Extending a lower bound as orbitals are added: 6 electrons in 5 orbitals of the formamidinium ion with its C–N3 bond stretched to 1.85 Å

The formamidinium ion (CH₅N₂⁺, SMILES NC=[NH2+], with its heavy atoms numbered from the left), with its C–N3 bond stretched from 1.30 to 1.85 Å. Bond lengths in Å: N1–C 1.30. We keep 6 electrons in 5 localized RHF/cc-pVDZ orbitals, and freeze the other 18. Filled in the mean field: 1 = π(N1–C), 2 = σ(C–N3), 3 = p(N3). Empty: 4 = π*(N1–C), 5 = σ*(C–N3).

Let a_p and b_p remove an up and a down electron from orbital p, and E_pq = a_p†a_q + b_p†b_q. Then H = Σ h_pq E_pq + ½ Σ (pq|rs) (E_pq E_rs − δ_qr E_ps) is defined by these rounded integrals, with h_pq = h_qp and (pq|rs) = (qp|rs) = (rs|pq). Any others are set to zero. That can drop small repulsion integrals, apart from their mean field, which we add to h. With that and the rounding, this H is only a model of the active space. Energies are in millihartree.
h11 = −2319, h22 = −2895, h33 = −2537, h44 = −2178, h55 = −2500, h13 = −36, h14 = 116, h25 = 122, h34 = −43
(11|11) = 558, (11|22) = 296, (11|33) = 207, (11|44) = 461, (11|55) = 309, (22|22) = 583, (22|33) = 460, (22|44) = 403, (22|55) = 575, (33|33) = 621, (33|44) = 273, (33|55) = 494, (44|44) = 528, (44|55) = 419, (55|55) = 612
(12|12) = 5, (13|13) = 3, (14|14) = 121, (15|15) = 6, (23|23) = 28, (24|24) = 22, (25|25) = 177, (34|34) = 29, (35|35) = 24, (45|45) = 24
(11|13) = −9, (11|14) = 86, (11|25) = 76, (11|34) = −43, (22|13) = 12, (22|14) = −73, (22|25) = −7, (22|34) = 11, (33|13) = −4, (33|14) = −36, (33|25) = −141, (33|34) = 81, (44|13) = 10, (44|14) = −40, (44|25) = 108, (44|34) = −45, (55|13) = 9, (55|14) = −73, (55|25) = −28, (55|34) = 22
(12|15) = 5, (12|23) = 5, (12|24) = −10, (12|45) = −10, (13|14) = −18, (13|25) = 11, (13|34) = −4, (14|25) = −31, (14|34) = 4, (15|23) = 5, (15|24) = −10, (15|45) = −10, (23|24) = −8, (23|35) = −20, (23|45) = −14, (24|35) = −7, (24|45) = 21, (25|34) = −55, (35|45) = 2

We have numbered the empty orbitals roughly in order of falling occupation, from a preliminary diagonalization of the whole active space. We begin with orbitals 1 to 4, dropping every term of H that has another, and then bring back orbital 5. H, E₀, the operators and the sums over orbitals always refer to the orbitals kept so far.

E₀ is the lowest energy of this finite-basis H for 6 electrons with total spin 0. ⟨H⟩ is linear in the moments γ_pq = ⟨E_pq⟩ and Γ(pq|rs) = ⟨E_pq E_rs⟩ − δ_qr γ_ps, the spin-free one- and two-electron reduced density matrices (RDMs). As H is real, we can take the state to be real, with γ_pq = γ_qp and Γ(pq|rs) = Γ(rs|pq) = Γ(qp|sr). Minimizing ⟨H⟩ over all values of the moments that meet a chosen set of necessary conditions is a semidefinite program, and gives a lower bound (the variational 2-RDM method, or bootstrap).

Our operators are the excitations E_pq, the triplet excitations M_pq = √6 b_p†a_q, the singlet pairs S_pq = b_q a_p + b_p a_q, the triplet pairs T_pq = √6 a_q a_p, the hole pairs S† and T†, and c_p = √2 a_p and c†. The square roots only clear fractions. Averaging a state over all directions of its spin leaves γ and Γ unchanged, so we always do so, for trial states too. Then γ and Γ determine the averages of our operators' products. Normal ordering gives
⟨M_pq†M_rs⟩ = 3δ_pr γ_qs − Γ(qp|rs) − 2Γ(qs|rp)
⟨S_pq†S_rs⟩ = Γ(pr|qs) + Γ(ps|qr)
⟨T_pq†T_rs⟩ = Γ(pr|qs) − Γ(ps|qr)
For holes, add 2δ_pq w_rs + 2δ_rs w_pq − δ_ps w_rq − δ_rq w_ps to each Γ(pq|rs), where w = δ − γ.

The N-representability conditions that we impose are:
- Sum rules, two for the number of electrons and one for the total spin: Σ γ_pp = 6, Σ_r Γ(pq|rr) = 5γ_pq and Σ_r Γ(pr|rq) = −γ_pq.
- Box bounds: 0 ≤ γ_pp ≤ 2, 0 ≤ Γ(pp|qq) ≤ 4, and any other γ is within ±1 and Γ within ±2.
- ⟨A†A⟩ ≥ 0 for each single operator A above.
- The square O†O has ⟨O†O⟩ ≥ 0 for every real combination O of the operators in a chosen basis, so that their moment matrix ⟨A†B⟩ is positive semidefinite. It has a block for each type of operator, and the constant 1 counts as type E. Complete blocks give the P (S, T), Q (S†, T†) and G (E, M) conditions. With only two holes, as at the start, Q alone would already be exact.

This H is small enough to diagonalize, so we do that first. To make a trial state, we take the main kets of the exact lowest state, and optimize and round their amplitudes. This trial state, which we don't normalize, gives an upper bound. In its kets, pq creates the singlet pair a_p†b_q† + a_q†b_p†, and pp creates a_p†b_p†.
ψ = 100|11 22 33⟩ − 15|22 33 44⟩ − 3|14 22 33⟩ − 2|11 22 44⟩ − 2|11 33 44⟩
Its energy is U ≈ −9978.783, and its correlation energy, counted from its first ket, is 18.8. The orbitals hold 1.95, 2.00, 2.00 and 0.05 electrons. By the gap we mean U minus the lower bound, and by a gain or loss a rise or fall of the lower bound. We also solve with complete blocks beforehand, and use that bound and E₀ to judge our progress and decide when to stop.

We start with an empty basis. The bound is then −12271.

At each step we look for single operators or small groups that would rule out the current minimizer, and shortlist them, mainly by cheap estimates that use ψ. We try each candidate by solving again, and keep the one that raises the bound most per operator. Those that we show or work through are picked afterwards: the winner, and a sample that favours large gains and violations. Choices are made before rounding, and ties or very near ties are broken arbitrarily. Gains, losses and computed bounds follow from the rounded gaps, so a very small gain or loss shows as zero. Moments, matrix entries, weights and other diagnostics are each rounded from unrounded values, so they can disagree in the last digits, or show as zero when small. Numbers are computed in floating point unless they are called proved. Proved bounds are rounded outwards, and the windows between them come from the printed numbers, as do percentages. By the minimizer we mean the optimal moments, taken near their analytic centre if they aren't unique.

In tables, O combines the new operators, and perhaps some already in the basis, so that its square has a negative average at the minimizer.

Steps 1 to 3, showing only what we keep:
step | gap | add | O | ⟨O†O⟩ | in ψ | gain
1 | 2292 | M11, M14 | M11 − M14 | −17 | 0.1 | 525
2 | 1767 | M41 | M14 − 0.6 M41 | −5.0 | 1.2 | 253
3 | 1514 | M31 | M11 + M31 | −12 | <0.1 | 303

The dual solution is a certificate: it writes ⟨H⟩ as the bound plus nonnegative terms, such as weighted squares. A term's slack is its value in ψ, so the slacks add up to the gap and show where the bound, or ψ, falls short. In a tight certificate, an operator's square can therefore have a large weight only if the operator nearly annihilates ψ. A certificate's split into squares isn't unique, so squares that we quote in different places can come from different splits.

Step 4. The gap is 1211. We try 22 candidates, and show 13.
Terms with most slack, taking at most one from each block: 128(2 − Γ(34|44)) has 256; 124(2 + Γ(33|34)) has 248.
(a) The minimizer has Γ(12|24) = 2 (0.05 in ψ; coefficient −20 in ⟨H⟩, counting every term with this moment), Γ(14|22) = 2 (−0.10 in ψ; coefficient −146 in ⟨H⟩), γ22 = 2, γ44 = 0.27, Γ(11|44) = 0.37, Γ(14|41) = −0.18 and Γ(22|22) = 2. For O = M14 + M22,
⟨O†O⟩ = [3γ44 − 2Γ(11|44) − Γ(14|41)] + [3γ22 − 3Γ(22|22)] − 2[2Γ(12|24) + Γ(14|22)] = 0.25 + 0.00 − 12.00 = −11.75, against 0.1 in ψ.
Adding M22 would constrain Γ(14|22), Γ(12|24), Γ(13|22) and Γ(12|23), whose box-bound terms have slack 155 + 23 + 16 + 4 = 198. It gains 70.
(b) The minimizer has Γ(34|44) = 2 (0.00 in ψ; coefficient −90 in ⟨H⟩) and Γ(14|44) = −1.54 (0.01 in ψ; coefficient −80 in ⟨H⟩). For A = M34, B = M44 and C = M14,
⟨A†A⟩ = 3γ44 − 2Γ(33|44) − Γ(34|43) = 0.25
⟨A†B⟩ = −3Γ(34|44) = −6, ⟨B†B⟩ = 3γ44 − 3Γ(44|44) = 0.30
⟨A†C⟩ = −2Γ(13|44) − Γ(14|43) = 3.71, ⟨B†C⟩ = −3Γ(14|44) = 4.62, ⟨C†C⟩ = 3γ44 − 2Γ(11|44) − Γ(14|41) = 0.25
So O = A + B − 0.8C has ⟨O†O⟩ = −25, against 0.1 in ψ.
Adding M34 and M44 would constrain Γ(34|44), Γ(14|34) and Γ(13|44), whose box-bound terms have slack 256 + 16 + 8 = 280. They gain 446, and separately they gain 72 and 47.
(c) The minimizer has Γ(13|33) = 2 (0.00 in ψ; coefficient −8 in ⟨H⟩) and Γ(33|34) = −2 (0.00 in ψ; coefficient 162 in ⟨H⟩). For A = M33, B = M31 and C = M34,
⟨A†A⟩ = 3γ33 − 3Γ(33|33) = 0.55
⟨A†B⟩ = 3γ13 − 3Γ(13|33) = −7.15, ⟨B†B⟩ = 3γ11 − 2Γ(11|33) − Γ(13|31) = 0.30
⟨A†C⟩ = 3γ34 − 3Γ(33|34) = 5.75, ⟨B†C⟩ = 3γ14 − Γ(13|34) − 2Γ(14|33) = 2.02, ⟨C†C⟩ = 3γ44 − 2Γ(33|44) − Γ(34|43) = 0.25
So O = A + 0.9B − 0.7C has ⟨O†O⟩ = −23, against less than 0.1 in ψ.
Adding M33 and M34 would constrain Γ(33|34), Γ(13|33), Γ(14|34) and Γ(13|44), whose box-bound terms have slack 248 + 64 + 16 + 8 = 336. They gain 510, and separately they gain 83 and 72.
Gains from other candidates: E34 and E44 → 183; M13 → 30; M13, M34 and M43 → 180; M33 → 83; M33, M34 and M44 → 753; M34 → 72; S12 and S24 → 63; S34 and S44 → 232; S33† and S34† → 386; S34† and S44† → 122.
We keep M33 and M34. Since M34 puts an electron into the nearly full p(N3), it nearly annihilates ψ, and its square averages to only 0.0023 there. The new certificate has M34 in the square of M34 − 0.71 M33 − 0.29 M31 − 0.03 M41 + …, with weight 48, and its cross terms with M34 supply all of the coefficient 8 of Γ(14|34) in ⟨H⟩.

Step 5. The gap is 701. We try 22 candidates, and show 10.
Terms with most slack: 49(2 + Γ(22|34)) has 98; 47(2 − Γ(14|22)) has 98.
The off-diagonal moments that lower the minimizer's energy most, relative to ψ, are Γ(14|22) = 2 (−0.10 in ψ; coefficient −146 in ⟨H⟩), Γ(34|44) = 2 (0.00 in ψ; coefficient −90 in ⟨H⟩) and Γ(11|34) = 0.73 (0.00 in ψ; coefficient −86 in ⟨H⟩).
add | O | ⟨O†O⟩ | in ψ | gain
E34, E44 | E34 − 0.9 E44 | −2.5 | 0.08 | 61
M13 | M13 − M31 | −12 | 0.2 | 64
M22 | M14 + M22 | −11 | 0.1 | 243
M23, M24, M32 | M23 − M24 − 0.9 M32 | −33 | <0.1 | 224
M44 | M34 + M44 | −11 | <0.1 | 243
S12, S24 | S24 − 0.8 S12 | −4.7 | 1.4 | 124
S22, S34, S44 | S34 − S44 − 0.8 S22 | −17 | 2.6 | 146
S34, S44 | S34 − S44 | −6.8 | 0.14 | 80
S11†, S22†, S33† | S11† + S22† + S33† | −24 | 0.1 | 72
S12†, S24† | S12† − S24† | −8.5 | 0 | 182
We keep M22, which flips the spin in σ(C–N3).

Steps 6 to 11, showing only what we keep:
step | gap | add | O | ⟨O†O⟩ | in ψ | gain
6 | 458 | M13 | M13 − M31 | −11 | 0.2 | 160
7 | 298.0 | S22†, S33†, S44† | S22† + S33† + 0.9 S44† | −21 | 2.9 | 157.5
8 | 140.5 | S14† | S14† − S22† | −8.0 | 0.01 | 66.6
9 | 73.9 | S34† | S22† − S34† | −7.8 | <0.01 | 37.3
10 | 36.6 | S13† | S13† + S22† | −7.9 | <0.01 | 24.3
11 | 12.25 | S11† | S11† + S22† | −7.9 | 0.11 | 12.08

With 15 operators added, the gap is 0.174. We stop here, and accept this gap against the 0.059 that complete blocks would leave. We try removing each operator in turn, but drop none.

The sum-of-squares certificate for the conditions that we chose, rounded to rational numbers and verified in exact arithmetic, proves E₀ ≥ −9978.957.

With the trial state, we have proved −9978.957 ≤ E₀ ≤ −9978.782, a window of 0.175, or 0.93% of ψ's correlation energy. Our earlier diagonalization gave E₀ ≈ −9978.842, so the lower bound is off by 0.115 and the upper by 0.060.

Now bring back orbital 5, σ*(C–N3). That can lower E₀, so the last lower bound need not hold.

As before, we first diagonalize H, solve with complete blocks, and make a trial state:
ψ = 200|11 22 33⟩ − 31|11 33 55⟩ − 28|22 33 44⟩ − 16|11 22 34⟩ + 10|11 25 34⟩ − 8|11 22 44⟩ − 6|11 22 55⟩ − 5|12 33 45⟩ − 5|14 22 33⟩ + 5|33 44 55⟩ − 4|11 23 45⟩ − 3|11 25 33⟩ + 3|11 25 44⟩ − 3|11 33 44⟩ + |13 25 44⟩
Its energy is U ≈ −10021.208, and its correlation energy, counted from its first ket, is 61. The orbitals hold 1.96, 1.94, 1.97, 0.07 and 0.06 electrons.

With the basis that we have, the bound is −13613.

No operator in the basis acts on the new orbital yet. So for as long as box bounds account for over 30% of the gap, we try whole classes of operators that do, and keep the class that gains most per operator if it closes at least a fifth of the gap. The gap is 3592.
Off the diagonal, the energy is lowered most by Γ(25|33) = 2 (−0.07 in ψ; coefficient −282 in ⟨H⟩), Γ(25|44) = −2 (−0.02 in ψ; coefficient 216 in ⟨H⟩), Γ(25|25) = −2 (−0.29 in ψ; coefficient 177 in ⟨H⟩) and Γ(11|25) = −2 (−0.09 in ψ; coefficient 152 in ⟨H⟩).
add | gain
E15, E25, E35, E45 | 27
E15, E25, E35, E45, E51, E52, E53, E54, E55 | 522
E51, E52, E53, E54 | 4
M15, M25, M35, M45 | 475
M15, M25, M35, M45, M51, M52, M53, M54, M55 | 1281
M51, M52, M53, M54 | 386
S15, S25, S35, S45, S55 | 135
S15†, S25†, S35†, S45†, S55† | 917
T15, T25, T35, T45 | 3
T15†, T25†, T35†, T45† | 26
We keep S15†, S25†, S35†, S45† and S55†.

We try the classes once more, but the one that gains most per operator would close less than a fifth of the gap, so we leave it out.

Step 1. The gap is 2675. We try 22 candidates, and show 6.
Terms with most slack: 264(2 + Γ(25|44)) has 522; 234(2 − Γ(25|33)) has 484.
Off the diagonal, the energy is lowered most by Γ(25|33) = 2 (−0.07 in ψ; coefficient −282 in ⟨H⟩), Γ(25|44) = −2 (−0.02 in ψ; coefficient 216 in ⟨H⟩), Γ(11|25) = −2 (−0.09 in ψ; coefficient 152 in ⟨H⟩) and Γ(14|22) = 1.81 (−0.08 in ψ; coefficient −146 in ⟨H⟩).
add | O | ⟨O†O⟩ | in ψ | gain
M25 | M25 + M34 | −12 | 0.1 | 495
M52 | M14 + M34 + M52 | −18 | 5.4 | 465
S23, S24, S35 | S35 − 0.8 S24 − 0.6 S23 | −11 | 0.7 | 389
S23, S35 | S35 − 0.8 S23 | −5.0 | 1.3 | 255
S23† | S23† − S35† | −9.0 | <0.01 | 555
S24† | S15† − S24† | −7.8 | 0.06 | 288
We keep S23†, which puts a singlet pair into σ(C–N3) and p(N3). To see why S23† and S45† go together, note that S23†|11 25 34⟩ = S45†|11 22 33⟩ and S23†|11 23 45⟩ = −2 S45†|11 22 33⟩. In ψ, |11 25 34⟩, |11 23 45⟩ and |11 22 33⟩ have amplitudes 10, −4 and 200, so they cancel in S23† − 0.09 S45†. Its square averages to 0.0011 in ψ, against 0.015 for S23† alone. The new certificate has S23† in the square of S23† − 0.73 S35† − 0.14 S45† + …, with weight 255, and its cross terms with S23† supply −71 of the coefficient −110 of Γ(25|34) in ⟨H⟩.

Step 2. The gap is 2120. We try 22 candidates, and show 10.
(a) The minimizer has Γ(15|23) = −2 (0.00 in ψ; coefficient 10 in ⟨H⟩) and Γ(15|24) = 2 (0.05 in ψ; coefficient −20 in ⟨H⟩). For A = M52, B = M13 and C = M14,
⟨A†A⟩ = 3γ22 − 2Γ(22|55) − Γ(25|52) = 3.61
⟨A†B⟩ = −Γ(13|25) − 2Γ(15|23) = 6, ⟨B†B⟩ = 3γ33 − 2Γ(11|33) − Γ(13|31) = 0.26
⟨A†C⟩ = −Γ(14|25) − 2Γ(15|24) = −6, ⟨B†C⟩ = 3γ34 − 2Γ(11|34) − Γ(13|41) = −0.15, ⟨C†C⟩ = 3γ44 − 2Γ(11|44) − Γ(14|41) = 0.31
So O = A − 0.9B + 0.8C has ⟨O†O⟩ = −16, against 5.7 in ψ.
Adding M52 would constrain Γ(23|35), Γ(14|52), Γ(14|25), Γ(24|35) and 10 more, whose box-bound terms have slack 590 + 125 + 121 + 110 + 441 = 1387. It gains 385.
(b) The minimizer has Γ(23|45) = 2 (0.03 in ψ; coefficient −28 in ⟨H⟩) and Γ(15|23) = −2 (0.00 in ψ; coefficient 10 in ⟨H⟩). For A = M25, B = M34 and C = M31,
⟨A†A⟩ = 3γ55 − 2Γ(22|55) − Γ(25|52) = 0.27
⟨A†B⟩ = −2Γ(23|45) − Γ(25|43) = −6, ⟨B†B⟩ = 3γ44 − 2Γ(33|44) − Γ(34|43) = 0.42
⟨A†C⟩ = −Γ(13|25) − 2Γ(15|23) = 6, ⟨B†C⟩ = 3γ14 − Γ(13|34) − 2Γ(14|33) = 0.73, ⟨C†C⟩ = 3γ11 − 2Γ(11|33) − Γ(13|31) = 1.70
So O = A + 0.8B − 0.7C has ⟨O†O⟩ = −17, against 0.2 in ψ.
Adding M25 would constrain Γ(23|35), Γ(25|43), Γ(14|52), Γ(14|25) and 10 more, whose box-bound terms have slack 590 + 224 + 125 + 121 + 427 = 1487. It gains 462.
(c) The minimizer has Γ(14|52) = 2 (−0.01 in ψ; coefficient −62 in ⟨H⟩) and Γ(12|54) = 2 (0.03 in ψ; coefficient −20 in ⟨H⟩). For A = S15† and B = S24†,
⟨A†A⟩ = 2 − γ11 − γ55 + Γ(11|55) + Γ(15|51) = 0.25
⟨A†B⟩ = Γ(12|54) + Γ(14|52) = 4, ⟨B†B⟩ = 2 − γ22 − γ44 + Γ(22|44) + Γ(24|42) = 0
So O = A − B has ⟨O†O⟩ = −7.8, against 0.06 in ψ.
Adding S24† would constrain Γ(25|43), Γ(25|44), Γ(14|52), Γ(23|45) and 2 more, whose box-bound terms have slack 224 + 214 + 125 + 55 + 63 = 681. It gains 217.
Gains from other candidates: E32 and E35 → 294; M15 and M32 → 60; M23, M24 and M54 → 288; S15, S24 and S35 → 182; S12† → 132; T23 and T35 → 280; T23†, T24† and T35† → 647.
We keep M25, which moves an electron from σ*(C–N3) to σ(C–N3) and flips its spin. Since M25 puts an electron into the nearly full σ(C–N3), it nearly annihilates ψ, and its square averages to only 0.14 there. The new certificate has M25 in the square of M25 − 0.48 M33 + 0.37 M11 + 0.08 M34 + …, with weight 92, and its cross terms with M25 supply all of the coefficient −28 of Γ(23|45) in ⟨H⟩.

Step 3. The gap is 1658. We try 22 candidates, and show 12.
Slack in each block or other part of the certificate, leaving out any that rounds to zero: box bounds 1435, single operators 11, M 28, S† 184.
Terms with most slack: 217(2 − Γ(25|33)) has 449; 106(2 − Γ(24|45)) has 212; 96(2 − Γ(25|43)) has 196.
(a) The minimizer has Γ(25|33) = 2 (−0.07 in ψ; coefficient −282 in ⟨H⟩) and γ25 = −0.63 (−0.04 in ψ; coefficient 244 in ⟨H⟩). For A = T23† and B = T35†,
⟨A†A⟩ = 6 − 3γ22 − 3γ33 + Γ(22|33) − Γ(23|32) = 0.14
⟨A†B⟩ = 3γ25 + Γ(23|35) − Γ(25|33) = −5.40, ⟨B†B⟩ = 6 − 3γ33 − 3γ55 + Γ(33|55) − Γ(35|53) = 0.30
So O = A + B has ⟨O†O⟩ = −10, against less than 0.1 in ψ.
Adding T23† and T35† would constrain Γ(25|33), whose box-bound term has slack 449. They gain 465.
(b) The minimizer has Γ(25|33) = 2 (−0.07 in ψ; coefficient −282 in ⟨H⟩) and γ25 = −0.63 (−0.04 in ψ; coefficient 244 in ⟨H⟩). For A = T23†, B = T35† and C = T24†,
⟨A†A⟩ = 6 − 3γ22 − 3γ33 + Γ(22|33) − Γ(23|32) = 0.14
⟨A†B⟩ = 3γ25 + Γ(23|35) − Γ(25|33) = −5.40, ⟨B†B⟩ = 6 − 3γ33 − 3γ55 + Γ(33|55) − Γ(35|53) = 0.30
⟨A†C⟩ = −3γ34 + Γ(22|34) − Γ(23|42) = −3.47, ⟨B†C⟩ = Γ(23|45) − Γ(25|43) = −2.91, ⟨C†C⟩ = 6 − 3γ22 − 3γ44 + Γ(22|44) − Γ(24|42) = 0
So O = A + B + 0.8C has ⟨O†O⟩ = −21, against 0.3 in ψ.
Adding T23†, T24† and T35† would constrain Γ(25|33), Γ(25|43) and Γ(22|34), whose box-bound terms have slack 449 + 196 + 25 = 670. They gain 657.
Gains from other candidates: E14, E25 and E33 → 382; E25 and E34 → 183; M32 and M35 → 260; M44 → 200; M52 → 119; M55 → 200; S24† → 188; T24 and T45 → 197; T12†, T23† and T35† → 504; T12† and T24† → 38.
We keep T23† and T35†. The new certificate has T35† in the square of T23† + 0.84 T35†, with weight 93, and its cross terms with T35† supply −156 of the coefficient −282 of Γ(25|33) in ⟨H⟩.

Step 4. The gap is 1193. We try 22 candidates, and show 13.
(a) The minimizer has Γ(14|22) = 2 (−0.08 in ψ; coefficient −146 in ⟨H⟩) and γ25 = 0.81 (−0.04 in ψ; coefficient 244 in ⟨H⟩). For A = T24†, B = T12† and C = T45†,
⟨A†A⟩ = 6 − 3γ22 − 3γ44 + Γ(22|44) − Γ(24|42) = 0
⟨A†B⟩ = 3γ14 + Γ(12|24) − Γ(14|22) = −3.98, ⟨B†B⟩ = 6 − 3γ11 − 3γ22 + Γ(11|22) − Γ(12|21) = 0.04
⟨A†C⟩ = 3γ25 + Γ(24|45) − Γ(25|44) = 3.46, ⟨B†C⟩ = Γ(14|25) − Γ(15|24) = 2.59, ⟨C†C⟩ = 6 − 3γ44 − 3γ55 + Γ(44|55) − Γ(45|54) = 4.57
So O = A + 0.9B − 0.6C has ⟨O†O⟩ = −12, against 2.3 in ψ.
Adding T12†, T24† and T45† would constrain Γ(25|43), Γ(14|25), Γ(24|35), Γ(25|34) and 3 more, whose box-bound terms have slack 196 + 101 + 94 + 85 + 63 = 539. They gain 563, and separately they gain 39, 192 and 125.
(b) The minimizer has Γ(25|44) = −1.92 (−0.02 in ψ; coefficient 216 in ⟨H⟩) and Γ(24|45) = −0.88 (0.00 in ψ; coefficient 42 in ⟨H⟩). For A = S24† and B = S45†,
⟨A†A⟩ = 2 − γ22 − γ44 + Γ(22|44) + Γ(24|42) = 0
⟨A†B⟩ = −γ25 + Γ(24|45) + Γ(25|44) = −3.61, ⟨B†B⟩ = 2 − γ44 − γ55 + Γ(44|55) + Γ(45|54) = 1.52
So O = A + 0.8B has ⟨O†O⟩ = −4.8, against 1.3 in ψ.
Adding S24† would constrain Γ(25|43), Γ(14|52) and Γ(22|34), whose box-bound terms have slack 196 + 105 + 22 = 323. It gains 390.
(c) The minimizer has Γ(25|43) = 2 (−0.04 in ψ; coefficient −110 in ⟨H⟩), Γ(23|45) = −0.98 (0.03 in ψ; coefficient −28 in ⟨H⟩), Γ(22|44) = 0.61, Γ(24|42) = −0.31, Γ(33|55) = 0.08 and Γ(35|53) = 0.04. For O = T35 + 0.9 T24,
⟨O†O⟩ = [Γ(33|55) − Γ(35|53)] + 0.81[Γ(22|44) − Γ(24|42)] + 1.8[Γ(23|45) − Γ(25|43)] = 0.04 + 0.75 − 5.36 = −4.57, against 0.45 in ψ.
Adding T24 and T35 would constrain Γ(25|43), whose box-bound term has slack 196. They gain 156.
Gains from other candidates: E25 and E34 → 148; M23, M24 and M54 → 305; M32, M42 and M45 → 350; M43 → 66; M44 → 217; M52 → 114; M55 → 217; T23 and T35 → 126; T12† → 39; T24† → 192.
We keep S24†, which puts a singlet pair into σ(C–N3) and π*(N1–C).

Step 5. The gap is 803. We try 22 candidates.
Slack by part: box bounds 578, single operators 9, M 23, S† 189, T† 4.
Terms with most slack: 75(2 − Γ(25|43)) has 154; 64(2 + Γ(24|35)) has 124.
Off the diagonal, the energy is lowered most by Γ(25|33) = 2 (−0.07 in ψ; coefficient −282 in ⟨H⟩), Γ(14|22) = 2 (−0.08 in ψ; coefficient −146 in ⟨H⟩), Γ(25|43) = 2 (−0.04 in ψ; coefficient −110 in ⟨H⟩) and Γ(25|34) = 2 (0.22 in ψ; coefficient −110 in ⟨H⟩).
As a check, we then solve for each operator not yet in block M, with these gains: M12 → 0; M15 → 0; M21 → 0; M23 → 0; M24 → 0; M32 → 0; M35 → 0; M42 → 0; M43 → 51; M44 → 38; M45 → 0; M51 → 0; M52 → 56; M53 → 0; M54 → 0; M55 → 38.
And for each not yet in block S†: S12† → 143.
And for each not yet in block T†: T12† → 29; T13† → 0; T14† → 0; T15† → 11; T24† → 144; T25† → 0; T34† → 0; T45† → 146.
The best of these is also the best of our candidates. We keep T45†, which puts a triplet pair into π*(N1–C) and σ*(C–N3). The new certificate has T45† in the square of T23† + 0.48 T35† + 0.4 T45†, with weight 61, and its cross terms with T45† supply 23 of the coefficient 44 of Γ(34|55) in ⟨H⟩.

Step 6. The gap is 657. We try 22 candidates, and show 6.
add | O | ⟨O†O⟩ | in ψ | gain
E25, E34 | E25 − 0.9 E34 | −2.3 | 0.19 | 80
M15, M32, M45 | M15 − M32 − 0.8 M45 | −14 | 0.3 | 161
M44 | M44 − 0.9 M25 + 0.9 M34 + 0.8 M22 | −5.0 | 0.21 | 53
T24, T35 | T35 + 0.9 T24 | −5.2 | 0.45 | 114
T12†, T24† | T24† + 0.9 T12† + 0.8 T35† | −14 | 0.3 | 289
T24† | T24† + 0.9 T35† | −5.7 | 0.35 | 195
We keep T24†, which puts a triplet pair into σ(C–N3) and π*(N1–C).

Step 7. The gap is 462. We try 22 candidates, and show 7.
Terms with most slack: 52(2 − Γ(14|25)) has 101; the square of S44† − 0.96 S34† + 0.34 S22† + 0.31 S55† + … with weight 29 has 94.
Off the diagonal, the energy is lowered most by Γ(25|33) = 1.27 (−0.07 in ψ; coefficient −282 in ⟨H⟩), Γ(14|22) = 2 (−0.08 in ψ; coefficient −146 in ⟨H⟩), Γ(14|25) = 2 (0.05 in ψ; coefficient −62 in ⟨H⟩) and Γ(25|34) = 0.82 (0.22 in ψ; coefficient −110 in ⟨H⟩).
add | O | ⟨O†O⟩ | in ψ | gain
E14, E52 | E14 − 0.7 E52 | −1.9 | 0.93 | 81
M15, M32, M42 | M15 − 0.7 M32 + 0.6 M42 | −7.0 | 1.5 | 117
M45, M54 | M45 − 0.9 M54 | −4.7 | 0.33 | 19
M55 | M55 + 0.9 M25 + 0.4 M33 | −1.1 | 0.16 | 15
S12† | S12† − 0.7 S24† − 0.7 S45† | −3.7 | 0.84 | 108
T25, T34 | T25 − T34 | −7.6 | 0.13 | 26
T12† | T12† + T24† | −6.4 | 0.17 | 94
We keep S12†, which puts a singlet pair into π(N1–C) and σ(C–N3).

Step 8. The gap is 354. We try 22 candidates, and show 10.
add | O | ⟨O†O⟩ | in ψ | gain
E14, E52 | E14 − 0.7 E52 | −1.9 | 0.93 | 53
E25, E41 | E25 − 0.8 E41 | −1.9 | 1.2 | 40
E32, E54 | E32 − E54 | −3.3 | 0.09 | 23
M23, M45 | M45 − 0.9 M23 | −3.6 | 0.31 | 29
M43 | M14 + 0.5 M33 + 0.4 M13 − 0.2 M43 | −0.13 | 0.28 | 6
T13, T25, T34 | T25 − 0.8 T34 − 0.4 T13 | −8.2 | 1.1 | 44
T25, T34 | T25 − T34 | −7.6 | 0.13 | 27
T12† | T12† − 0.6 T45† | −2.9 | 2.0 | 55
T13†, T25† | T13† − T25† | −8.0 | 0.01 | 20
T15† | T15† + 0.9 T24† − 0.3 T45† | −1.1 | 0.81 | 16
We keep T12†, which puts a triplet pair into π(N1–C) and σ(C–N3).

Steps 9 to 17, showing only what we keep:
step | gap | add | O | ⟨O†O⟩ | in ψ | gain
9 | 298.5 | T15† | T15† + T24† | −3.1 | 0.36 | 38.2
10 | 260.3 | E15, E23, E45, E54 | E23 − 0.8 E45 + 0.6 E15 − 0.4 E54 | −6.0 | 0.09 | 77.9
11 | 182.4 | E25, E44, E52, E55 | E25 + E44 − 0.8 E55 + 0.5 E52 | −2.1 | 0.38 | 67.8
12 | 114.6 | E34 | E34 − 0.9 E25 − 0.7 E52 | −0.58 | 0.46 | 36.6
13 | 78.0 | E43 | E25 − 0.4 E43 | −0.14 | 0.21 | 18.2
14 | 59.8 | E14 | E14 − 0.7 E25 − 0.7 E55 − 0.4 E52 | −0.71 | 0.24 | 15.4
15 | 44.4 | E41 | E14 − 0.6 E25 − 0.5 E55 + 0.3 E41 − 0.3 E52 | −0.11 | 0.14 | 5.0
16 | 39.4 | E24 | E24 + 0.9 E45 | −0.30 | 0.061 | 5.9
17 | 33.5 | E11, E33 | E25 + 0.6 E11 − 0.6 E33 + 0.3 E52 | −0.30 | 0.087 | 19.9

With 30 operators added, the gap is 13.58. We stop here to keep the program small. We try removing each operator in turn, and drop S15†, which adds little. The gap is then 13.74.

The sum-of-squares certificate for the conditions that we chose, rounded to rational numbers and verified in exact arithmetic, proves E₀ ≥ −10034.95. These are some of its main squares:
weight | operator | slack
271 | E25 + 0.34 E44 − 0.26 E33 + 0.25 E11 + … | 2.4
139 | S11† + 0.71 S14† + 0.15 S44† + 0.09 S33† + … | 0.3
79 | S22† + 0.19 S55† − 0.16 S25† + 0.09 S33† + … | 0.9
61 | E14 + 0.22 E44 − 0.17 E55 + 0.17 E41 + … | 0.8
19 | M11 + 0.77 M14 + 0.36 M22 − 0.3 M34 + … | 0.4
Note that S11†|22 33 44⟩ = S44†|11 22 33⟩. These kets have amplitudes −28 and 200 in ψ, so they cancel in S11† + 0.14 S44†. Its square averages to 0.00014 in ψ, against 0.075 for S11† alone.

With the trial state, we have proved −10034.95 ≤ E₀ ≤ −10021.20, a window of 13.75, or 23% of ψ's correlation energy. Our earlier diagonalization gave E₀ ≈ −10021.86, so the lower bound is off by 13.09 and the upper by 0.66.

Here is a summary, with the gaps that complete blocks would leave, alone and with the T1 and T2 conditions (⟨O†O + OO†⟩ ≥ 0 for every cubic O):
orbitals | operators kept | gap | with P, Q and G | with T1 and T2 too
4 | 15 | 0.174 | 0.059 | 0.059
5 | 44 | 13.74 | 3.73 | 0.831